The occupation of π₅ in thiophenol from energy bounds alone

Thiophenol, C₆H₆S, has the SMILES Sc1ccccc1, whose order numbers its heavy atoms. It is held planar, with these (y, z) in Å: S1 (−0.11, 2.84), C2 (−0.06, 1.10), C3 (−1.28, 0.41), C4 (−1.31, −0.98), C5 (−0.13, −1.71), C6 (1.09, −1.03), C7 (1.12, 0.36), H on S1 (1.21, 3.04). The other hydrogens lie on the outer bisectors, with C–H = 1.09 Å. Ĥ is the Coulomb Hamiltonian of 8 π electrons (50 more are frozen) in 7 orbitals: π₁² π₂² π₃² π₄² of Hartree–Fock (RHF) in cc-pVDZ, and the 3 virtual π combinations closest to the STO-3G space. Its rounded integrals define a finite-basis problem, not the continuum one. Energies are in mEh, with totals counted from E(RHF) = −628.248 Eh. The Fock levels are π₁ −523 (24% on C2), π₂ −417 (52% on S1), π₃ −344 (27% on C7), π₄ −303 (35% on S1), π₅ 233, π₆ 237 (33% on C4) and π₇ 461. Percentages are uncertified weights of orbitals on atoms and, below, of vectors in excitations i → a of the RHF determinant (only the largest are listed).

ψ is the lowest of 490 ¹A′ states (in Cs), and A is the occupation of π₅, the number of electrons in that orbital. Operators are projected on these states. Enclose ⟨A⟩ in ψ from the concavity of the lowest energy of Ĥ + λA, using a sharp floor under the second level and these trial states, found anew at each λ in fixed orbitals: configuration interaction truncated by excitation rank. Bounds are rounded outwards. Widths are taken from the printed bounds; other table entries, intermediate steps and diagnostics use unrounded values.

As exceptions, the worked example's bounds on ⟨A⟩, its δ and each λ* come from the printed numbers. The Ritz bound U is rounded up, and Temple's L down.

The RHF value is 0. A's spectrum lies between A₋ = 0 and A₊ = 2. With ψ as a trial state, the lowest ¹A′ level of Ĥ + λA obeys E₀(λ) ≤ E₀(0) + λ⟨A⟩. So ⟨A⟩ is enclosed by a Ritz bound U ≥ E₀(0) and Temple's L = E − σ²/(β − E) ≤ E₀(±λ), where E and σ are a trial state's mean energy and spread. β is the second level (at λ = 0, 26% π₄ → π₆) rounded down, and is proved by an untimed Cholesky factorization after lifting the lowest state. λ is in mEh.

CISDTQ (420 functions) has U = −65.410. At λ = 50, L = −61.9647 − 7.8353²/(201 + 61.9647) ≈ −62.199, so ⟨A⟩ ≥ (−62.199 + 65.410)/50 ≈ 0.064. At λ = −50, L = −69.7292 − 9.5206²/(146 + 69.7292) ≈ −70.150, so ⟨A⟩ ≤ (−65.410 + 70.150)/50 ≈ 0.095.
λ | E | σ | β | L | ⟨A⟩
−200 | −94.564 | 14.6 | 20 | −96.422 | ≤ 0.156
−100 | −75.352 | 10.7 | 109 | −75.977 | ≤ 0.106
−50 | −69.729 | 9.52 | 146 | −70.150 | ≤ 0.095
−20 | −67.015 | 8.93 | 165 | −67.359 | ≤ 0.098
0 | −65.411 | 8.58 | 177 | −65.715 | –
20 | −63.945 | 8.27 | 188 | −64.216 | ≥ 0.059
50 | −61.965 | 7.84 | 201 | −62.199 | ≥ 0.064
100 | −59.136 | 7.22 | 219 | −59.324 | ≥ 0.060
200 | −54.737 | 6.28 | 242 | −54.870 | ≥ 0.052

Summed over excited states, the uncertified curvature −E₀″(0) is χ = 2×0.131²/541 (21% π₁ → π₅) + 2×0.177²/549 (14% π₄ → π₇) + 2×0.0625²/646 (22% π₃² → π₆²) + 2×0.119²/650 (15% π₃ π₄ → π₅²) + … ≈ 0.000344. If the uncertainty δ = U − L(0) = 0.305 and χ stayed constant, ±λ would give a width of 2δ/λ + χλ, which is least, 0.029, at λ* = √(0.610/0.000344) ≈ 42. Of the actual 0.031, rounding aside, about 57% comes from curvature, 39% from the errors of L and the rest from the error of U.

For each trial space, trying round λ in a range set by λ*, the excitation gap and A's spread, and with the width in units of 0.0767, the distance from RHF's 0 to the uncertified true 0.0767:
trial | dimension | ms each | δ | λ* | best λ tried | lower | upper | width
RHF | 1 | <0.1 | 290 | 1300 | 1000, −100 | A₋ | A₊ | 26
CISD | 91 | 0.4 | 22 | 360 | 1000, −100 | 0.01 | 0.46 | 5.9
CISDT | 255 | 2 | 18 | 320 | 500, −100 | 0.01 | 0.40 | 5.1
CISDTQ | 420 | 6 | 0.30 | 42 | ±50 | 0.064 | 0.095 | 0.40
CISDTQ5 | 480 | 9 | 0.29 | 41 | ±50 | 0.064 | 0.095 | 0.40

The largest changes of occupation from RHF are π₃ −0.074, π₄ −0.055, π₅ +0.077, π₆ +0.075 and π₇ +0.031 (uncertified).

Varying S1–C2 (moving its two sides rigidly), with new orbitals, CISDTQ5 gives:
S1–C2 | RHF value | β − U | δ | λ | lower | upper
1.50 Å | 0 | 240 | 0.26 | ±50 | 0.063 | 0.093
1.74 Å | 0 | 242 | 0.29 | ±50 | 0.064 | 0.095
1.90 Å | 0 | 243 | 0.29 | ±50 | 0.065 | 0.096
2.10 Å | 0 | 244 | 0.30 | ±50 | 0.066 | 0.098